Quantum energy of a crystal with the rock-salt structure at T = 1/8

An infinite crystal has lattice vectors (0, 1, 1), (1, 0, 1) and (1, 1, 0), with A of mass 1 at (0, 0, 0) and B of mass 3 at (1, 0, 0). Each pair along a unit vector n has energy ½κ(n·(u − u′))² in its displacements, with κ = 1 at distance 1 and κ = 1 at distance √2. With ħ and Boltzmann's constant 1, bound W, the excess of the quantum over the classical mean energy per mode.

Bounds are rounded outwards (lower ones down, upper ones up), and the gaps between them come from the printed numbers.

W is the mean of g = T(y coth y − 1), y = 4√x, over the eigenvalues x = ω² of D, the matrix of force constants with each row divided by the mass of its site. As a sum of 2Tx/(x + ν²) over Matsubara frequencies ν, g(x) has derivatives of alternating sign. Since (a − b)² ≤ 2a² + 2b² for each spring, x is at most twice the highest ω² of one atom with the rest clamped, so x ≤ 12.

Site A has six springs of 1 to mass 3 and twelve springs of 1 to mass 1, so its own block of D has eigenvalues 6, 6, 6 and it adds to tr D² 3×6² + 6×1/3 + 12×1 = 122.
Site B has twelve springs of 1 to mass 3 and six springs of 1 to mass 1, so its own block of D has eigenvalues 2, 2, 2 and it adds to tr D² 3×2² + 12×1/9 + 6×1/3 = 46/3.

For k = 0, 1, …, the moments mₖ = ⟨xᵏ⟩ begin 1, 4, 206/9, 4276/27, 98057/81, 2381222/243, 6662543/81. The means of (12 − x)xᵏ begin 8, 226/9, 3140/27, 55879/81, 1148830/243, 954115/27.

A Gauss, Radau or Lobatto rule replaces the spectrum by a few weighted nodes with the same moments up to order K, fixing none, one or both ends of x's range as nodes. The others are the roots of a polynomial that is orthogonal under the weight which vanishes at those ends. The rule integrates a Hermite interpolant of g, whose remainder has one sign, so rules with a node at 0 give lower bounds and the others upper bounds.
K = 1: Lobatto gives (2/3) g(0) + (1/3) g(12), so W ≥ 0.535.
   Gauss gives g(4), so W ≤ 0.876.
K = 2: Radau gives (31/103) g(0) + (72/103) g(103/18), so W ≥ 0.748.
   Radau gives (288/319) g(113/36) + (31/319) g(12) ≈ 0.6869 + 0.1562, so W ≤ 0.844.
K = 3: Lobatto gives 0.2148 g(0) + 0.7358 g(1570/339) + 0.04935 g(12) ≈ 0 + 0.700 + 0.079, so W ≥ 0.779.
   Gauss, from the roots of 279x² − 2706x + 4438, gives 0.6540 g(2.091) + 0.34604 g(7.6082) ≈ 0.3911 + 0.4340, so W ≤ 0.826.
K = 4: Radau, from the roots of 13314x² − 147914x + 319261, gives 0.1013 g(0) + 0.6385 g(2.932) + 0.260195 g(8.17719) ≈ 0 + 0.467 + 0.339, so W ≥ 0.806.
   Radau, from the roots of 36426x² − 315728x + 461509, gives 0.5852 g(1.862) + 0.3979 g(6.806) + 0.01686 g(12) ≈ 0.3261 + 0.4693 + 0.0271, so W ≤ 0.823.
K = 5: Lobatto, from the roots of x² − 10.133x + 19.456, gives 0.07493 g(0) + 0.60786 g(2.5738) + 0.3087 g(7.559) + 0.008485 g(12) ≈ 0 + 0.4116 + 0.3858 + 0.0136, so W ≥ 0.8110.
   Gauss, from the roots of 5240322x³ − 78252408x² + 319969857x − 318680492, gives 0.43631 g(1.4763) + 0.39001 g(4.7095) + 0.173675 g(8.74700) ≈ 0.21056 + 0.37444 + 0.23512, so W ≤ 0.8202.

Gaps are relative to the last row's midpoint, W ≈ 0.819, and some odd K are skipped.
K | W ≥ | W ≤ | gap/W
6 | 0.8162 | 0.8198 | 0.44%
7 | 0.8170 | 0.8192 | 0.27%
8 | 0.8180 | 0.8191 | 0.13%
10 | 0.81848 | 0.81883 | 0.043%
12 | 0.81862 | 0.81875 | 0.016%
These rules and 12 exact moments took 0.5 s. The Wigner–Kirkwood series begins with about 2.667 − 16.28 + 171.6 − 2099 ≈ −1941, with growing terms. At K = 8, knowing only x ≤ 24 gives W ≤ 0.8192, and having no ceiling W ≤ 0.8192, which multiply the gap by 1.1 and 1.1.

The derivatives of √x alternate too, so the K = 12 rules put the zero-point energy per mode at 0.94276 ≤ ⟨ω⟩/2 ≤ 0.94361.